One electron in LiH₃⁵⁺, with neighbouring nuclei 0.8 bohr apart

Nuclei of charges 3, 1, 1 and 1 are fixed with the last three 0.8 bohr from the first, along perpendicular axes. In atomic units and in the continuum, an electron has h = −∇²/2 − Σ Zₖ/rₖ. Bound its lowest level E.

Final and intermediate bounds are rounded outwards (lower ones down, upper ones up), with their coefficients and those of P rounded in the safe direction and distances between nuclei down. Gaps come from the printed bounds.

1. The united atom. With kinetic shares 1/2, 1/6, 1/6, 1/6, h is an average of atoms of charge 6, so E ≥ −6²/2 = −18.

2. One function on each nucleus. With K = (κ² − ∇²)/2, each 1/rₖ is K/κ on e^(−κrₖ) and at most K/(2κ) on its K-orthogonal complement (Coulomb Sturmians). In K's inner product their normalized overlap is S = (1 + κd)e^(−κd) at distance d. So h's nth level is at least −κ²/2 if Σ Zₖ + λₙ ≤ 2κ, where λₙ is the nth largest eigenvalue of SₖₗZₗ.
At κ = 4.56, S is at most 0.1211 (d = 0.8) and 0.0354 (d = 0.8√2), and λ₁ is at most the largest row sum with the weights 1, 0.18, 0.18, 0.18:
nucleus 1: 3 + 0.54·0.1211 ≤ 3.066
nuclei 2, 3 and 4: 1 + (3·0.1211 + 0.36·0.0354)/0.18 ≤ 3.090
As 6 + 3.090 ≤ 2·4.56, E ≥ −4.56²/2 ≥ −10.397.

3. Sharing between pairs of nuclei. Take a charge 1 from each end of 1–2, 1–3, 1–4, and share the kinetic energy in proportion to charge. That makes h an average of diatomics h′ with charges 3 and 3. Let R be a diatomic's length, and r₁ and r₂ the distances to its ends. Put ξ = (r₁ + r₂)/R, η = (r₂ − r₁)/R, x = η² and ψ = (ξ + c)^σ·e^(−pξ)P(x), with σ = 6R/(2p) − 1. Then h′ψ/ψ + 2p²/R² = (GP/P − f)/(2r₁r₂), where y = 1/(ξ + c),
f = σ[2pc + σ + 1 − 2(p(c² − 1) + cσ)y + (σ − 1)(c² − 1)y²] and GP = (1 − x)(p²P − 2P′ − 4xP″) + 4xP′.
By Barta's inequality, P > 0 and GP ≥ P·max f prove that h′ is at least −2p²/R². P comes from the power series, and a polynomial is nonnegative on [0, 1] if its coefficients' running sums are.
R = 0.8, p = 1.72: σ = 4.8/3.44 − 1 ≈ 0.39535, and c = 0.9 gives f ≤ 1.776 − 0.022y + 0.046y² ≤ 1.778 for 0 < y ≤ 1/1.9. P = 1 + 0.59x + 0.1x² has GP − 1.778P = 0.0004 + 0.078036x + 0.372584x² − 0.29584x³, with running sums 0.0004, 0.078436, 0.45102, 0.15518. So h′ ≥ −2·1.72²/0.8² ≥ −9.245.
Hence E ≥ −9.245.

4. A ball around each nucleus. For any vector field F, −∇² ≥ div F − F². Take F outward, of size Z(1 − x²) with x = r/a, in disjoint balls of radius a, and zero outside. In a ball that leaves the potential −W, with W ≤ Z²(1 − x²)²/2 + 2Zx/a + Σ Zₖ/(dₖ − ax), summed over the other nuclei at distances dₖ. That sum is convex, so it lies below its chord. The resulting quartic is convex for x ≥ 0.6, and below that x² − x⁴/2 ≥ 0.82x². Outside the balls the attraction is harmonic, so it peaks on a surface, where it's below W. Hence E ≥ −max W.
Nucleus 1, a = 0.48: the chord runs from 3/0.8 = 3.75 to 3/0.32 = 9.375, so
W ≤ 8.25 + 18.13x − 9x² + 9x⁴/2 ≤ max(8.25 + 0.6·18.13 − 0.36·7.38, 21.88) = 21.88.
Nuclei 2, 3 and 4, a = 0.32: the chord runs from 3/0.8 + 2/1.131 ≤ 5.519 to 3/0.48 + 2/0.811 ≤ 8.717, so
W ≤ 6.019 + 9.448x − x² + x⁴/2 ≤ max(6.019 + 0.6·9.448 − 0.36·0.82, 14.967) = 14.967.
So E ≥ −21.88.

5. A trial state. Put e^(−s) at nucleus 1, with s = 3.1r. Its kinetic energy is (1/2)·3.1², and its potential is 3.1·v(s), with v = 1/s − (1/s + 1)e^(−2s).
Charge 3 at the centre: v = 1.
Charge 3 at distance 0.8: s = 2.48 and v ≥ 0.39338.
So E ≤ (1/2)·3.1² − 3.1·(3 + 3·0.39338) ≤ −8.153.

Result: −9.245 ≤ E ≤ −8.153. Relative to the trial state's total binding, 8.153, the gaps are 121% (united atom), 27.5% (Sturmians), 13.4% (pairs of nuclei) and 168% (balls). A Gaussian basis gives −8.275 (uncertified), 0.97 above the lower bound and 0.122 below the upper. The nuclei repel by 9/0.8 + 3/(0.8√2) ≥ 13.901, so the total is at least 4.656, above the −9/2 of separated nuclei.

Second case. Nuclei of charges 3, 1, 1 and 1 are fixed with the last three 1.2 bohr from the first, along perpendicular axes.

1. The united atom. As in the last case.

2. One function on each nucleus.
At κ = 4.51, S is at most 0.0287 (d = 1.2) and 0.0042 (d = 1.2√2), and λ₁ is at most the largest row sum with the weights 1, 0.043, 0.043, 0.043:
nucleus 1: 3 + 0.129·0.0287 ≤ 3.004
nuclei 2, 3 and 4: 1 + (3·0.0287 + 0.086·0.0042)/0.043 ≤ 3.011
As 6 + 3.011 ≤ 2·4.51, E ≥ −4.51²/2 ≥ −10.171.

3. A ball around each nucleus.
Nucleus 1, a = 0.72: the chord runs from 3/1.2 = 2.5 to 3/0.48 = 6.25, so
W ≤ 7 + 12.09x − 9x² + 9x⁴/2 ≤ max(7 + 0.6·12.09 − 0.36·7.38, 14.59) = 14.59.
Nuclei 2, 3 and 4, a = 0.48: the chord runs from 3/1.2 + 2/1.697 ≤ 3.679 to 3/0.72 + 2/1.217 ≤ 5.811, so
W ≤ 4.179 + 6.299x − x² + x⁴/2 ≤ max(4.179 + 0.6·6.299 − 0.36·0.82, 9.978) = 9.978.
So E ≥ −14.59.

4. A trial state. Put e^(−s) at nucleus 1, with s = 3r. Its kinetic energy is (1/2)·3², and its potential is 3·v(s), with v = 1/s − (1/s + 1)e^(−2s).
Charge 3 at the centre: v = 1.
Charge 3 at distance 1.2: s = 3.6 and v ≥ 0.27682.
So E ≤ (1/2)·3² − 3·(3 + 3·0.27682) ≤ −6.991.

Result: −10.171 ≤ E ≤ −6.991. Relative to the trial state's total binding, 6.991, the gaps are 157% (united atom), 45.5% (Sturmians) and 109% (balls). The nuclei repel by 9/1.2 + 3/(1.2√2) ≥ 9.267, so the total is at least −0.904, above the −9/2 of separated nuclei.

Third case. Nuclei of charges 3, 1, 1 and 1 are fixed with the last three 3 bohr from the first, along perpendicular axes.

1. The united atom. As in the last case.

2. A ball around each nucleus.
Nucleus 1, a = 1.8: the chord runs from 3/3 = 1 to 3/1.2 = 2.5, so
W ≤ 5.5 + 4.834x − 9x² + 9x⁴/2 ≤ max(5.5 + 4.834²/(4·7.38), 5.834) ≤ 6.292.
Nuclei 2, 3 and 4, a = 1.2: the chord runs from 3/3 + 2/4.242 ≤ 1.472 to 3/1.8 + 2/3.042 ≤ 2.325, so
W ≤ 1.972 + 2.520x − x² + x⁴/2 ≤ max(1.972 + 0.6·2.520 − 0.36·0.82, 3.992) = 3.992.
So E ≥ −6.292.

3. A trial state. Put e^(−s) at nucleus 1, with s = 3r. Its kinetic energy is (1/2)·3², and its potential is 3·v(s), with v = 1/s − (1/s + 1)e^(−2s).
Charge 3 at the centre: v = 1.
Charge 3 at distance 3: s = 9 and v ≥ 0.11111.
So E ≤ (1/2)·3² − 3·(3 + 3·0.11111) ≤ −5.499.

Result: −6.292 ≤ E ≤ −5.499. Relative to the trial state's total binding, 5.499, the gaps are 227% (united atom) and 14.4% (balls). The nuclei repel by 9/3 + 3/(3√2) ≥ 3.707, so the total is at least −2.585, above the −9/2 of separated nuclei.